Freezing one spin at a time: a lower bound for a ring of 11 sites with bonds to first and second neighbours in the attractive Hubbard model

The 11 sites have one orbital each, and the 22 bonds are 1–2–…–11, 1–3, 1–10, 1–11, 2–4, 2–11, 3–5, 4–6, 5–7, 6–8, 7–9, 8–10 and 9–11. The Hamiltonian is H = −t Σ hᵢⱼ + U Σ nᵢ↑nᵢ↓, where hᵢⱼ = Σσ (c†ᵢσ cⱼσ + h.c.) hops along a bond. Here t = −1 and U = −2, so energies are in units of |t|.

We bound E₀, the lowest energy of this finite lattice model with 10 electrons, from below using only 11×11 matrices.

Bounds are rounded outwards (lower ones down, upper ones up), unless marked “about”. Percentages come from the printed numbers.

The one-electron levels are −2.204 (twice), −1.594 (twice), −0.479 (twice), −0.236 (twice), 2.513 (twice) and 4, so 10 free electrons leave an open shell, with two in the two orbitals at −0.479. Minimizing the one-body part and the interaction separately gives about −26.15. From above, the best determinant found gives −20.984 and a Lanczos vector of spin 0 over 213,444 determinants gives E₀ ≤ −21.758, a correlation energy of 0.774.

Every multiplet has a state with five electrons of each spin. Write H = H↑ + H↓, where H↑ has the up spins' one-body terms and half of the interaction. The down electrons don't move in H↑ (a Falicov–Kimball model), so its minimum is found by freezing them on five sites, lowering those by 1, and filling the lowest five levels. H↓ has the same minimum. There are 462 patterns, in 26 symmetry classes, and all were bounded in interval arithmetic in <0.01 s. These are the lowest eight and the highest two. A bond is cut if just one of its ends holds a frozen electron.

frozen on | equivalent patterns | bonds cut | moving electrons there | energy ≥
{1, 2, 4, 7, 8} | 22 | 14 | 3.34 | −11.0186
{1, 2, 5, 6, 8} | 22 | 14 | 3.33 | −11.0110
{1, 2, 4, 7, 9} | 22 | 14 | 3.23 | −11.0075
{1, 2, 3, 6, 9} | 11 | 14 | 3.19 | −11.0006
{1, 2, 4, 6, 7} | 11 | 12 | 3.27 | −10.9937
{1, 2, 4, 6, 9} | 22 | 14 | 3.19 | −10.9913
{1, 2, 3, 4, 7} | 22 | 10 | 3.25 | −10.9859
{1, 2, 3, 5, 8} | 22 | 12 | 3.26 | −10.9836
{1, 3, 4, 6, 8} | 22 | 12 | not unique | −10.7487
{1, 2, 3, 4, 6} | 22 | 8 | not unique | −10.7421

With {1, 2, 4, 7, 8} frozen, the filled levels are −2.882, −2.693, −2.224, −1.961 and −1.258, and the next is −0.819. Before rounding, the filled levels add up to the table's first energy, so E₀ ≥ 2×(−11.0186) = −22.0372. That closes 94% of the distance from −26.15 to the upper bound and leaves 36% of the correlation energy. A term Σ wᵢ(nᵢ↑ − nᵢ↓) can be moved from one half to the other, but all sites are equivalent and the bound is concave in w, so that gains nothing. For other U and electron numbers N the same steps give:

U | N | a lowest pattern at w = 0 | bonds cut | E₀ ≥ | E₀ ≤ (determinant)
−4 | 10 | {1, 2, 4, 7, 8} | 14 | −29.284 | −26.846
0.5 | 10 | {1, 3, 4, 6, 9} | 14 | −15.217 | −15.058
2 | 10 | {1, 2, 4, 7, 8} | 14 | −12.914 | −11.786
4 | 10 | {1, 2, 3, 6, 7} | 12 | −11.040 | −8.358
8 | 10 | {1, 2, 3, 6, 7} | 12 | −9.013 | −5.798
16 | 10 | {1, 2, 3, 5, 6} | 10 | −7.692 | −4.407
−2 | 4 | {1, 2} | 6 | −10.094 | −9.541
−2 | 6 | {1, 2, 6} | 10 | −14.652 | −13.768
−2 | 8 | {1, 2, 6, 7} | 12 | −18.987 | −18.100
−2 | 12 | {1, 2, 4, 5, 8, 9} | 16 | −25.106 | −23.845
−2 | 14 | {1, 2, 4, 5, 7, 8, 10} | 14 | −27.704 | −26.680
−2 | 16 | {1, 2, 3, 5, 6, 7, 9, 10} | 12 | −30.026 | −29.689